Conditions for an energy difference from 2-RDM bounds: 6 electrons in 5 orbitals of the cation [CH2+]N=S with its C–N bond stretched to 1.40 Å

The cation CH₂NS⁺ (SMILES [CH2+]N=S), with its C–N bond stretched from 1.24 to 1.40 Å. Bond lengths in Å: C–H5 1.09. We keep 6 electrons in 5 localized RHF/def2-SVP orbitals, and freeze the other 24. Filled in the mean field: 1 = σ(C–H5), 2 = p(S), 3 = π(C–N). Empty: 4 = π*(C–N), 5 = σ*(C–H5).

H = Σ h_pq E_pq + ½ Σ (pq|rs)(E_pq E_rs − δ_qr E_ps), where E_pq = a_p†a_q + b_p†b_q, and a and b annihilate up and down electrons. Our bounds are for this finite model, defined by these rounded integrals, with h_pq = h_qp, (pq|rs) = (qp|rs) = (rs|pq) and all others zero. All energies are in millihartree.
h11 = −2723, h22 = −2011, h33 = −2498, h44 = −2193, h55 = −1769, h15 = −170, h23 = −94, h24 = 142, h34 = 23
(11|11) = 719, (11|22) = 180, (11|33) = 335, (11|44) = 427, (11|55) = 644, (22|22) = 456, (22|33) = 280, (22|44) = 258, (22|55) = 174, (33|33) = 530, (33|44) = 459, (33|55) = 321, (44|44) = 487, (44|55) = 403, (55|55) = 641
(12|12) = 3, (13|13) = 11, (14|14) = 32, (15|15) = 150, (23|23) = 15, (24|24) = 41, (25|25) = 2, (34|34) = 134, (35|35) = 7, (45|45) = 20
(11|15) = 18, (11|23) = −34, (11|24) = −76, (11|34) = 96, (22|15) = 19, (22|23) = 27, (22|24) = 63, (22|34) = −48, (33|15) = 61, (33|23) = 17, (33|24) = −50, (33|34) = −89, (44|15) = 91, (44|23) = −12, (44|24) = −67, (44|34) = 13, (55|15) = −20, (55|23) = −31, (55|24) = −70, (55|34) = 87
(12|13) = −6, (12|14) = −9, (12|25) = 2, (12|35) = −3, (12|45) = −6, (13|14) = 19, (13|25) = −3, (13|35) = 7, (13|45) = 13, (14|25) = −6, (14|35) = 12, (14|45) = 22, (15|23) = −10, (15|24) = −21, (15|34) = 30, (23|24) = 10, (23|34) = −37, (24|34) = −23, (25|35) = −3, (25|45) = −5, (35|45) = 11

Let Δ be the energy of the lowest doublet with 5 electrons less that of the lowest singlet with 6, which is an ionization energy within these orbitals. The difference of two lower bounds only estimates Δ. A rigorous window takes each lower bound against the other state's upper bound, so its width is the sum of the two gaps. Which conditions narrow it? The variational 2-RDM (two-electron reduced density matrix) lower bound, or bootstrap, is a semidefinite program. Its unknowns are the one- and two-body moments (expectation values), and it minimizes ⟨H⟩ under conditions that the true state meets. The moments that it finds, the minimizer, need not be those of any state. They can be taken real, and averaged over spin rotations and the changes of orbitals' signs that leave H unchanged. For an open shell, averaging over rotations makes the program smaller but the bound weaker. We start with the sum rules ⟨N⟩ = 6, ⟨E_pq N⟩ = 6⟨E_pq⟩ and ⟨S²⟩ = 0 for the singlet, or ⟨N⟩ = 5, ⟨E_pq N⟩ = 5⟨E_pq⟩ and ⟨S²⟩ = ¾ for the doublet, and with ⟨O†O⟩ ≥ 0 for every O that removes two electrons (the P condition), adds two (Q) or moves one (G). At each step we try further conditions, going on to larger ones, up to a limit, if none gains much. We shortlist them by their results, and from that list keep for both states the cheapest that narrows the window at least three quarters as much as the best. Where a cost differs between the states we give the larger.

For orbital 1, say, α1 = a1†a1, β1 = b1†b1, α1′ = 1 − α1, n1 = E11, m1 = 2 − n1, q1 = n1 − 1, S1 is its spin, and z1, s1 and d1 project on zero, single and double occupation. Numbers are computed in floating point unless they are called proved. Proved bounds are rounded outwards. Unproved energies and gains can be off by 1 in their last digit, as we round them so that they add up. Working uses the printed numbers, an expectation value given without working uses the unrounded moments, and a 0 may be a small number rounded.

The upper bounds come from trial states. Their main configurations are given as the number of electrons in each orbital, with their weights rounded down.
With 6 electrons, the lowest singlet eigenvector is at −9685.901, with 22200 93.4%, 22020 3.8%, 21120 1.0%, 02202 0.65%, 20220 0.30%, 22110 0.29%.
With 5 electrons, the lowest doublet eigenvector is at −9092.563, with 21200 72.4%, 22100 23.8%, 21020 0.94%, 21110 0.83%, 20210 0.63%, 01202 0.47%.
They put Δ at 593.338.

Step 1. P, Q and G leave gaps of 1.886 and 6.483. So the difference of the two lower bounds has an error of −4.597, and the window on Δ has width 8.369.

We look at the singlet. We show a few of the moments, rounded, in units of 10⁻⁴. We mostly pick ones that differ a lot from the trial state's, or that a test below depends on.
moment | meaning | trial state | minimizer
z1 | σ(C–H5) empty | 74 | 89
m1m3 | holes in σ(C–H5) times holes in π(C–N) | 32 | 94
m1n4 | holes in σ(C–H5) times electrons in π*(C–N) | 57 | 125
n4n5 | electrons in π*(C–N) times electrons in σ*(C–H5) | 43 | 123
E51² | a pair from σ(C–H5) to σ*(C–H5) | −1671 | −1795
E31E54 | electrons from σ(C–H5) to π(C–N) and from π*(C–N) to σ*(C–H5) | −247 | −325
E41E53 | electrons from σ(C–H5) to π*(C–N) and from π(C–N) to σ*(C–H5) | −288 | −442
Against the trial state, the minimizer changes the terms of H that move no electrons by +2.55. Among the others, it saves most on moving a pair from σ(C–H5) to σ*(C–H5) (−1.85), then two electrons from σ(C–H5) and π(C–N) to π*(C–N) and σ*(C–H5) (−0.82), then a pair from σ(C–H5) to π*(C–N) (−0.58).

To find the numbered tests, we scan thousands of simple inequalities at the minimizer, and pick a few that it breaks, favouring short ones with a large estimated gain.

Erdahl's T2 condition is ⟨O†O + OO†⟩ ≥ 0 for any sum O of products of a creator followed by two annihilators. The three-body terms cancel.
(1) This tests the amplitude for moving two electrons from σ(C–H5) and π*(C–N) to π(C–N) and σ*(C–H5) with the T2 operators u = b1†a1a5, v = b1†a3a4 and w = b3†a1a4, writing (u,v) for ⟨u†v + vu†⟩.
(u,u) = ⟨α1β1′α5 + α1′β1α5′⟩ = ⟨½ m1 − z1 + ⅔ S1·S5⟩ = ½(188) − 89 + ⅔(−7) ≈ 0.3
(v,v) = ⟨β1′α3α4 + β1α3′α4′⟩ = ⟨½ m3 − ¼ m1m3 + ¼ m1n4 − ¼ m3n4 + ⅓ S1·S3 + ⅓ S1·S4 + ⅓ S3·S4⟩ = ½(942) − ¼(94) + ¼(125) − ¼(1852) + ⅓(−4) + ⅓(6) + ⅓(−24) ≈ 8.4
(w,w) = ⟨α1β3′α4 + α1′β3α4′⟩ = ⟨½ m1 − ¼ m1m3 − ¼ m1n4 + ¼ m3n4 + ⅓ S1·S3 + ⅓ S1·S4 + ⅓ S3·S4⟩ = ½(188) − ¼(94) − ¼(125) + ¼(1852) + ⅓(−4) + ⅓(6) + ⅓(−24) ≈ 495
(u,v) = ⟨a1†a5†a4a3⟩ = ⟨⅙ E13E54 − ⅙ E53E14⟩ = ⅙(−5) − ⅙(−4) ≈ −0.2
(u,w) = ⟨−a5†b3†b1a4⟩ = ⟨−⅓ E31E54 − ⅙ E51E34⟩ = −⅓(−325) − ⅙(189) ≈ 77
(v,w) = ⟨−a3†b3†b1a1⟩ = ⟨−½ E31²⟩ = −½(88) = −44
For O = 6u − 2v − w, (O,O) = 36(0.3) + 4(8.4) + 495 − 24(−0.2) − 12(77) + 4(−44) ≈ −556, which is impossible. The trial state gives 90.

We look at the doublet.
moment | meaning | trial state | minimizer
d4 | π*(C–N) doubly occupied | 104 | 208
d5 | σ*(C–H5) doubly occupied | 63 | 77
m1n4 | holes in σ(C–H5) times electrons in π*(C–N) | 57 | 316
S2·S5 | spin correlation of p(S) and σ*(C–H5) | 1 | 34
E43² | a pair from π(C–N) to π*(C–N) | −1665 | −2124
Against the trial state, the minimizer changes the terms of H that move no electrons by +7.85. Among the others, it saves most on moving a pair from π(C–N) to π*(C–N) (−6.15), then an electron from p(S) to π*(C–N) (−3.32).

(2) The spin of p(S) can couple to σ*(C–H5) only while that holds one electron, and S2·S5 is −¾ in a singlet and ¼ in a triplet. So S2·S5 ≤ ¼ s5.
⟨¼ s5 − S2·S5⟩ = ¼(46) − 34 = −22.5, which is impossible. The trial state gives 9.

(3) An odd number of electrons in σ(C–H5), π*(C–N) and σ*(C–H5) leaves a net spin. With Y = m1 − n4 − n5 + 1 and T = S1 − S4 + S5, Y + 2Tz is odd, so its square is at least 1, and averaging over rotations gives 3Y² + 4T² ≥ 3.
⟨Y²⟩ = ⟨1 + 3 m1 − n4 − n5 + 2 z1 + 2 d4 + 2 d5 − 2 m1n4 − 2 m1n5 + 2 n4n5⟩ = 10000 + 3(241) − 483 − 199 + 2(106) + 2(208) + 2(77) − 2(316) − 2(367) + 2(136) = 9729
⟨T²⟩ = ⟨¾ s1 + ¾ s4 + ¾ s5 − 2 S1·S4 + 2 S1·S5 − 2 S4·S5⟩ = ¾(29) + ¾(66) + ¾(46) − 2(6) + 2(−21) − 2(−9) ≈ 70
⟨3Y² + 4T² − 3⟩ = 3(9729) + 4(70) − 30000 = −533, which is impossible. The trial state gives 113. Mixing in 533/646 ≈ 83% of the trial state would repair it, so alone it can close at most that much of the gap.

T1 is like T2, but for products of three annihilators. T2′ extends T2 by letting each of its two squares add its own single annihilators, on any of the same orbitals, to O. Three sets in braces give the orbitals for each of O's three factors. We can ask that a few orbitals have a positive reduced density matrix, with only the electron numbers and spins that the other orbitals can complete. Its higher moments are new unknowns, shared with any other condition on those orbitals.
A condition's cost is its number of Lagrange multipliers: one for an equation or inequality, and r(r + 1)/2 for each spin block with r rows, which makes 1000 for P, Q and G. Its gain is the rise in the bound when we add it and solve again.
To search for good orbitals for a type of condition, we estimate the gains of many choices for one state, solve with up to three of the most promising, and list the best for that state. Other candidates may just take the orbitals of a numbered test. In all we solve with 14 conditions, and list 9.
condition | cost | singlet's gain | doublet's gain | error | width
(3) alone | 1 | 0.000 | 0.284 | −4.313 | 8.085
(1) with any coefficients | 6 | 0.809 | 0.088 | −5.318 | 7.472
density matrix of {2,5} | 15 | 0.000 | 0.103 | −4.494 | 8.266
density matrix of {2,4} | 15 | 0.000 | 0.670 | −3.927 | 7.699
(2) for every choice of orbitals | 20 | 0.064 | 0.207 | −4.454 | 8.098
T1 on {2}{3,4}{2,3,4} | 22 | 0.000 | 2.894 | −1.703 | 5.475
T2′ on {4}†{2}{4} | 22 | 0.000 | 0.002 | −4.595 | 8.367
(3) for every choice of orbitals | 30 | 0.003 | 0.463 | −4.137 | 7.903
T2′ on {3,4}†{1}{5} | 81 | 0.102 | 0.321 | −4.378 | 7.946
We keep T1 on {2}{3,4}{2,3,4}, and the gaps become 1.886 and 3.589.

Step 2. The doublet has the larger gap.
moment | meaning | trial state | minimizer
z1 | σ(C–H5) empty | 74 | 101
m1n4 | holes in σ(C–H5) times electrons in π*(C–N) | 57 | 225
S1·S3 | spin correlation of σ(C–H5) and π(C–N) | −7 | −19
S2·S5 | spin correlation of p(S) and σ*(C–H5) | 1 | 30
E43² | a pair from π(C–N) to π*(C–N) | −1665 | −1787

The negative eigenvalues of the whole T1 matrix, over spin orbitals, add up to −641 in those units, with most weight on products of the orbitals 145 (18%), 134 (12%), 125 (11%) and 225 (7%). Those of T2 add up to −2739, led by 4†24 (6%), 4†34 (5%), 3†15 (5%) and 1†15 (5%).

(4) The spin of σ(C–H5) can't pair fully with π(C–N) and σ*(C–H5) at once. They have spin j ≤ 1, and its product with a spin ½ is at least −(j + 1)/2. So S1·(S3 + S5) ≥ −s1.
⟨s1 + S1·S3 + S1·S5⟩ = 30 + (−19) + (−23) = −12, which is impossible. The trial state gives 7.6. So alone it can close at most 12/19.6 ≈ 61% of the gap.

(5) An odd number of electrons in σ(C–H5), π*(C–N) and σ*(C–H5) leaves a net spin. With Y = m1 − n4 − n5 + 1 and T = S1 + S4 + S5, Y + 2Tz is odd, so 3Y² + 4T² ≥ 3.
⟨Y²⟩ = ⟨1 + 3 m1 − n4 − n5 + 2 z1 + 2 d4 + 2 d5 − 2 m1n4 − 2 m1n5 + 2 n4n5⟩ = 10000 + 3(231) − 390 − 195 + 2(101) + 2(135) + 2(71) − 2(225) − 2(359) + 2(127) = 9808
⟨T²⟩ = ⟨¾ s1 + ¾ s4 + ¾ s5 + 2 S1·S4 + 2 S1·S5 + 2 S4·S5⟩ = ¾(30) + ¾(120) + ¾(54) + 2(5) + 2(−23) + 2(−21) = 75
⟨3Y² + 4T² − 3⟩ = 3(9808) + 4(75) − 30000 = −276, which is impossible. The trial state gives 49. So alone it can close at most 276/325 ≈ 85% of the gap.

Braces limit O to some orbitals. Doublet or quartet limits O to that spin.
We solve with 17 conditions, and list 10.
condition | cost | singlet's gain | doublet's gain | error | width
(5) alone | 1 | 0.000 | 0.112 | −1.591 | 5.363
(4) alone | 1 | 0.011 | 0.028 | −1.686 | 5.436
(5) for every choice of orbitals | 10 | 0.000 | 0.112 | −1.591 | 5.363
(4) for every choice of orbitals | 30 | 0.011 | 0.028 | −1.686 | 5.436
T1 on {2,3,4} | 37 | 0.001 | 0.281 | −1.423 | 5.193
quartet T1 | 55 | 0.000 | 0.209 | −1.494 | 5.266
T2′ on {2,3}†{1}{5} | 81 | 0.020 | 0.076 | −1.647 | 5.379
quartet T2 on {1,4,5}†{1,4,5}{3,4,5} | 171 | 1.152 | 0.255 | −2.600 | 4.068
T1 on {1,5}{1,3,4}{3,4,5} | 181 | 1.457 | 1.211 | −1.949 | 2.807
T2′ on {2,3,4}†{1}{1,5} | 196 | 0.562 | 0.129 | −2.136 | 4.784
We keep T1 on {1,5}{1,3,4}{3,4,5}, and the gaps become 0.429 and 2.378. The window is narrower, but the two errors cancel less well than before.

Step 3. The doublet has the larger gap.
moment | meaning | trial state | minimizer
z1 | σ(C–H5) empty | 74 | 102
m1n4 | holes in σ(C–H5) times electrons in π*(C–N) | 57 | 197
m1n5 | holes in σ(C–H5) times electrons in σ*(C–H5) | 290 | 332
S2·S5 | spin correlation of p(S) and σ*(C–H5) | 1 | 35
E41E53 | electrons from σ(C–H5) to π*(C–N) and from π(C–N) to σ*(C–H5) | −63 | −278

(6) An odd number of electrons in σ(C–H5), p(S) and σ*(C–H5) leaves a net spin. With Y = m1 − q2 − n5 and T = S1 − S2 + S5, Y + 2Tz is odd, so 3Y² + 4T² ≥ 3.
⟨Y²⟩ = ⟨1 + m1 + n5 + 2 z1 − s2 + 2 d5 − 2 m1q2 − 2 m1n5 + 2 q2n5⟩ = 10000 + 250 + 183 + 2(102) − 7454 + 2(68) − 2(76) − 2(332) + 2(9) = 2521
⟨T²⟩ = ⟨¾ s1 + ¾ s2 + ¾ s5 − 2 S1·S2 + 2 S1·S5 − 2 S2·S5⟩ = ¾(46) + ¾(7454) + ¾(46) − 2(26) + 2(−25) − 2(35) = 5487.5
⟨3Y² + 4T² − 3⟩ = 3(2521) + 4(5487.5) − 30000 = −487, which is impossible. The trial state gives 104. So alone it can close at most 487/591 ≈ 82% of the gap.

(7) This tests the spins and occupations of σ(C–H5), p(S) and σ*(C–H5) with the T2 operators u = b5†b2a5, v = b1†a1b2 and w = α5a2.
(u,u) = ⟨β2α5β5′ + β2′α5′β5⟩ = ⟨½ n5 − d5 − ⅔ S2·S5⟩ = ½(183) − 68 − ⅔(35) ≈ 0.2
(v,v) = ⟨α1β1′β2 + α1′β1β2′⟩ = ⟨½ m1 − z1 − ⅔ S1·S2⟩ = ½(250) − 102 − ⅔(26) ≈ 5.7
(w,w) = ⟨α2α5 + α2′α5⟩ = ⟨½ n5⟩ = ½(183) = 91.5
(u,v) = ⟨a1†b5†b1a5⟩ = ⟨−⅔ S1·S5⟩ = −⅔(−25) ≈ 16.7
(u,w) = ⟨−a2†b5†b2a5⟩ = ⟨⅔ S2·S5⟩ = ⅔(35) ≈ 23.3
(v,w) = 0
For O = 6u − 5v − w, (O,O) = 36(0.2) + 25(5.7) + 91.5 − 60(16.7) − 12(23.3) + 10(0) ≈ −1040, which is impossible. The trial state gives 284.

We solve with 10 conditions, and list 7.
condition | cost | singlet's gain | doublet's gain | error | width
(6) alone | 1 | 0.000 | 0.231 | −1.718 | 2.576
(6) for every choice of orbitals | 30 | 0.000 | 0.231 | −1.718 | 2.576
T1 on {1,2,5} | 37 | 0.000 | 0.312 | −1.637 | 2.495
T1 on {1,5}{1,5}{2,3} | 39 | 0.000 | 0.407 | −1.542 | 2.400
quartet T1 | 55 | 0.000 | 0.022 | −1.927 | 2.785
density matrix of {1,2,5} | 103 | 0.083 | 0.328 | −1.704 | 2.396
density matrix of {2,3,4} | 103 | 0.024 | 1.013 | −0.960 | 1.770
We keep the density matrix of {2,3,4}, and the gaps become 0.405 and 1.365.

Step 4. The doublet has the larger gap.
moment | meaning | trial state | minimizer
z1 | σ(C–H5) empty | 74 | 87
q2n5 | excess electrons in p(S) times electrons in σ*(C–H5) | 43 | 2
S1·S3 | spin correlation of σ(C–H5) and π(C–N) | −7 | −17
S2·S5 | spin correlation of p(S) and σ*(C–H5) | 1 | 18
E41E53 | electrons from σ(C–H5) to π*(C–N) and from π(C–N) to σ*(C–H5) | −63 | −269

(8) This tests the spins and occupations of σ(C–H5), π(C–N) and σ*(C–H5) with the T2 operators u = b1†a1a3, v = b5†a3a5 and w = b5†a4a5.
(u,u) = ⟨α1β1′α3 + α1′β1α3′⟩ = ⟨½ m1 − z1 + ⅔ S1·S3⟩ = ½(210) − 87 + ⅔(−17) ≈ 6.7
(v,v) = ⟨α3α5β5′ + α3′α5′β5⟩ = ⟨½ n5 − d5 + ⅔ S3·S5⟩ = ½(181) − 68 + ⅔(2) ≈ 23.8
(w,w) = ⟨α4α5β5′ + α4′α5′β5⟩ = ⟨½ n5 − d5 + ⅔ S4·S5⟩ = ½(181) − 68 + ⅔(−20) ≈ 9.2
(u,v) = ⟨a1†b5†b1a5⟩ = ⟨−⅔ S1·S5⟩ = −⅔(−25) ≈ 16.7
(u,w) = 0
(v,w) = ⟨a4†a3α5 − a4†a3β5⟩ = ⟨−⅙ E43n5 − ⅓ E53E45⟩ = −⅙(−4) − ⅓(−24) ≈ 8.7
For O = 3u − 2v + w, (O,O) = 9(6.7) + 4(23.8) + 9.2 − 12(16.7) + 6(0) − 4(8.7) = −70.5, which is impossible. The trial state gives 35. So alone it can close at most 70.5/105.5 ≈ 67% of the gap.

(9) An odd number of electrons in p(S) leaves a net spin. With Y = q2 and T = 2 S1 − S2 + 2 S5, Y + 2Tz is odd, so 3Y² + 4T² ≥ 3.
⟨Y²⟩ = ⟨1 − s2⟩ = 10000 − 7494 = 2506
⟨T²⟩ = ⟨3 s1 + ¾ s2 + 3 s5 − 4 S1·S2 + 8 S1·S5 − 4 S2·S5⟩ = 3(36) + ¾(7494) + 3(45) − 4(10) + 8(−25) − 4(18) = 5551.5
⟨3Y² + 4T² − 3⟩ = 3(2506) + 4(5551.5) − 30000 = −276, which is impossible. The trial state gives 153. So alone it can close at most 276/429 ≈ 64% of the gap.

We solve with 18 conditions, and list 9.
condition | cost | singlet's gain | doublet's gain | error | width
(9) alone | 1 | 0.000 | 0.049 | −0.911 | 1.721
(8) alone | 1 | 0.000 | 0.075 | −0.885 | 1.695
T1 on {1,2,5} | 37 | 0.000 | 0.143 | −0.817 | 1.627
T1 on {1}{1,5}{2,3,4} | 51 | 0.009 | 0.260 | −0.709 | 1.501
quartet T1 | 55 | 0.000 | 0.011 | −0.949 | 1.759
T2 on {1,5}†{1,5}{3,4} | 172 | 0.047 | 0.144 | −0.863 | 1.579
T1 on {1,2,4,5} | 220 | 0.011 | 0.207 | −0.764 | 1.552
T2′ on {1,5}†{1,5}{3,4} | 336 | 0.053 | 0.145 | −0.868 | 1.572
T1 on {1,5}{2,3,4}{1,2,3,5} | 451 | 0.234 | 0.489 | −0.705 | 1.047
We keep T1 on {1,5}{2,3,4}{1,2,3,5}, and the gaps become 0.171 and 0.876.

Step 5. The doublet has the larger gap.
moment | meaning | trial state | minimizer
z1 | σ(C–H5) empty | 74 | 82
m1n4 | holes in σ(C–H5) times electrons in π*(C–N) | 57 | 94
n4n5 | electrons in π*(C–N) times electrons in σ*(C–H5) | 19 | 48
E31E54 | electrons from σ(C–H5) to π(C–N) and from π*(C–N) to σ*(C–H5) | −61 | −86
E41E53 | electrons from σ(C–H5) to π*(C–N) and from π(C–N) to σ*(C–H5) | −63 | −176

(10) This tests the amplitude for moving two electrons from σ(C–H5) and π*(C–N) to π(C–N) and σ*(C–H5) with the T2 operators u = b1†a1a5, v = b3†a1a4 and w = b3†a1a3.
(u,u) = ⟨α1β1′α5 + α1′β1α5′⟩ = ⟨½ m1 − z1 + ⅔ S1·S5⟩ = ½(204) − 82 + ⅔(−26) ≈ 2.7
(v,v) = ⟨α1β3′α4 + α1′β3α4′⟩ = ⟨½ m1 − ¼ m1m3 − ¼ m1n4 + ¼ m3n4 + ⅓ S1·S3 + ⅓ S1·S4 + ⅓ S3·S4⟩ = ½(204) − ¼(96) − ¼(94) + ¼(500) + ⅓(−11) + ⅓(5) + ⅓(−33) = 166.5
(w,w) = ⟨α1α3β3′ + α1′α3′β3⟩ = ⟨½ m3 − z3 + ⅔ S1·S3⟩ = ½(2734) − 103 + ⅔(−11) ≈ 1257
(u,v) = ⟨−a5†b3†b1a4⟩ = ⟨−⅓ E31E54 − ⅙ E51E34⟩ = −⅓(−86) − ⅙(28) = 24
(u,w) = ⟨−a5†b3†b1a3⟩ = ⟨⅙ E51m3 − ⅓ E53E31⟩ = ⅙(278) − ⅓(26) ≈ 38
(v,w) = ⟨−a4†a3α1′ + a4†a3β3′⟩ = ⟨½ E43m3 − ⅙ E43m1 − ⅙ E41E13⟩ = ½(−23) − ⅙(−18) − ⅙(5) ≈ −9.3
For O = 20u − 3v − w, (O,O) = 400(2.7) + 9(166.5) + 1257 − 120(24) − 40(38) + 6(−9.3) ≈ −620, which is impossible. The trial state gives 1045.

We solve with 17 conditions, and list 9.
condition | cost | singlet's gain | doublet's gain | error | width
(10) with any coefficients | 6 | 0.000 | 0.031 | −0.674 | 1.016
density matrix of {1,4,5} | 103 | 0.064 | 0.064 | −0.705 | 0.919
(10) for every choice of orbitals | 120 | 0.000 | 0.017 | −0.688 | 1.030
T1 on {2,3}{1,2,4}{1,3,4} | 181 | 0.024 | 0.075 | −0.654 | 0.948
T1 on {1,2,3,4} | 220 | 0.024 | 0.076 | −0.653 | 0.947
density matrices of {1,2,3}, {1,2,4} and {1,4,5} | 309 | 0.067 | 0.069 | −0.703 | 0.911
density matrix of {1,2,3,4} | 750 | 0.090 | 0.462 | −0.333 | 0.495
all of T1 | 875 | 0.086 | 0.370 | −0.421 | 0.591
T2′ on {2,4,5}†{1,3}{1,2,3,4} | 1201 | 0.000 | 0.447 | −0.258 | 0.600
We keep the density matrix of {1,2,3,4}, and the gaps become 0.081 and 0.414.

For comparison, P, Q and G would leave 0.089 and 0.744 with all of T1 at a cost of 875, or 0.004 and 0.073 with all of T2′ at a cost of 10455.

For the member of the multiplet with Sz = S, which S₊ annihilates, instead of the average over rotations, P, Q and G alone would cost 2795 and leave an energy gap of 1.542 for the doublet.

For the conditions that we kept, the Lagrange multipliers write H as a constant plus terms with nonnegative expectation values (a sum-of-squares certificate, too long to print). Rounding them and the trial states, checking in exact arithmetic and rounding the result outwards proves −9685.983 ≤ E(singlet) ≤ −9685.901 and −9092.977 ≤ E(doublet) ≤ −9092.562.
So 592.924 ≤ Δ ≤ 593.421.